Ground state of a quantum graph with four independent loops and seven Dirichlet ends

The wires are AB, AH, BC, BE, CD, CJ, DF, EI, FG, FH, GI, HK, IJ, JK, AO, DO, EO, FO, GO, HO, KO of length 1. On each, the Hamiltonian is −d²/dx². At an end marked O, ψ = 0. At the vertices A to K, ψ is continuous and its outgoing slopes add up to zero. Bound the lowest level λ₁.

Bounds are rounded outwards (lower ones down, upper ones up), and the tabulated energies are rounded up. Gaps come from the printed bounds.

The total length is 21, and every point has two routes to O that share no wire, so rearrangement onto an interval gives λ₁ ≥ π²/441 ≥ 0.0223.

The torsion function w solves −w″ = 1. Its vertex values, named after the vertices, obey Σ(own − neighbour's)/ℓ = Σℓ/2, summed over a vertex's wires, of lengths ℓ:

6A − 2B − 2H = 3
−2A + 6B − 2C − 2E = 3
−2B + 6C − 2D − 2J = 3
−2C + 6D − 2F = 3
−2B + 6E − 2I = 3
−D + 4F − G − H = 2
−2F + 6G − 2I = 3
−A − F + 4H − K = 2
−2E − 2G + 6I − 2J = 3
−2C − 2I + 6J − 2K = 3
−2H − 2J + 6K = 3

So (A, B, C, D, E, F, G, H, I, J, K) = (319, 459, 492, 330, 371, 303, 319, 303, 459, 492, 330)/130.

wire | ℓ | w, with x from the first end | maximum | ∫w | ∫w²
AB | 1 | 319/130 + 41x/26 − x²/2 | 3.531 at B | 3.076 | 9.56
AH | 1 | 319/130 + 49x/130 − x²/2 | 2.525 at x = 49/130 | 2.476 | 6.13
BC | 1 | 459/130 + 49x/65 − x²/2 | 3.815 at x = 49/65 | 3.741 | 14.00
BE | 1 | 459/130 − 23x/130 − x²/2 | 3.531 at B | 3.276 | 10.77
CD | 1 | 246/65 − 97x/130 − x²/2 | 3.785 at C | 3.245 | 10.66
CJ | 1 | 246/65 + x/2 − x²/2 | 3.910 at x = 1/2 | 3.868 | 14.96
DF | 1 | 33/13 + 19x/65 − x²/2 | 2.581 at x = 19/65 | 2.518 | 6.35
EI | 1 | 371/130 + 153x/130 − x²/2 | 3.531 at I | 3.276 | 10.77
FG | 1 | 303/130 + 81x/130 − x²/2 | 2.525 at x = 81/130 | 2.476 | 6.13
FH | 1 | 303/130 + x/2 − x²/2 | 2.456 at x = 1/2 | 2.414 | 5.83
GI | 1 | 319/130 + 41x/26 − x²/2 | 3.531 at I | 3.076 | 9.56
HK | 1 | 303/130 + 46x/65 − x²/2 | 2.581 at x = 46/65 | 2.518 | 6.35
IJ | 1 | 459/130 + 49x/65 − x²/2 | 3.815 at x = 49/65 | 3.741 | 14.00
JK | 1 | 246/65 − 97x/130 − x²/2 | 3.785 at J | 3.245 | 10.66
AO | 1 | 319/130 − 127x/65 − x²/2 | 2.454 at A | 1.310 | 2.22
DO | 1 | 33/13 − 53x/26 − x²/2 | 33/13 at D | 1.353 | 2.37
EO | 1 | 371/130 − 153x/65 − x²/2 | 2.854 at E | 1.510 | 2.96
FO | 1 | 303/130 − 119x/65 − x²/2 | 2.331 at F | 1.249 | 2.01
GO | 1 | 319/130 − 127x/65 − x²/2 | 2.454 at G | 1.310 | 2.22
HO | 1 | 303/130 − 119x/65 − x²/2 | 2.331 at H | 1.249 | 2.01
KO | 1 | 33/13 − 53x/26 − x²/2 | 33/13 at K | 1.353 | 2.37

For a positive function, the least value of −w″/w is a lower bound (Barta), so λ₁ ≥ 1/max w ≥ 0.2557. As a trial state, w gives λ₁ ≤ ∫w/∫w² ≈ 52.28/151.9, at most 0.3442.

Grounding one more vertex (ψ = 0 there) gives a lowest level of at most λ₂. The new torsion function peaks at 3.293 for A, 2.683 for B, 2.335 for C, 3.133 for D, 71/24 for E, 3.240 for F, 3.293 for G, 3.240 for H, 2.683 for I, 2.335 for J and 3.133 for K. With C grounded it has A = 44903/27482, B = 45471/27482, D = 14463/13741, E = 50287/27482, F = 45555/27482, G = 50315/27482, H = 48015/27482, I = 64167/27482, J = 25338/13741, K = 23319/13741 and peaks on IJ, so Barta gives λ₂ ≥ 0.428.

The energy of w is 52.28/151.9 ≈ 0.3442, and its variance is 21/151.9 − 0.3442² ≈ 0.0198. Temple's bound is 0.3442 − 0.0198/(0.428 − 0.3442), so λ₁ ≥ 0.1079, no better than Barta's 0.2557. Each further step solves −v″ = w and replaces w by v. The table gives its energy and variance, and Temple's bound both with λ₂ ≥ 0.428 and with λ₂ ≥ 1.18, which an exact count of levels proves.

step | upper | variance | lower, with 0.428 | with 1.18 | smaller gap/upper | time so far
1 | 0.344186 | 0.0198 | 0.1079 | 0.3204 | 6.9% | <1 ms
2 | 0.33791 | 0.00038 | 0.33369 | 0.33745 | 0.14% | 3 ms
3 | 0.337542 | 2.633×10⁻⁵ | 0.337250 | 0.337510 | 0.0095% | 5 ms
4 | 0.33751434 | 1.96×10⁻⁶ | 0.3374926 | 0.3375120 | 0.00069% | 8 ms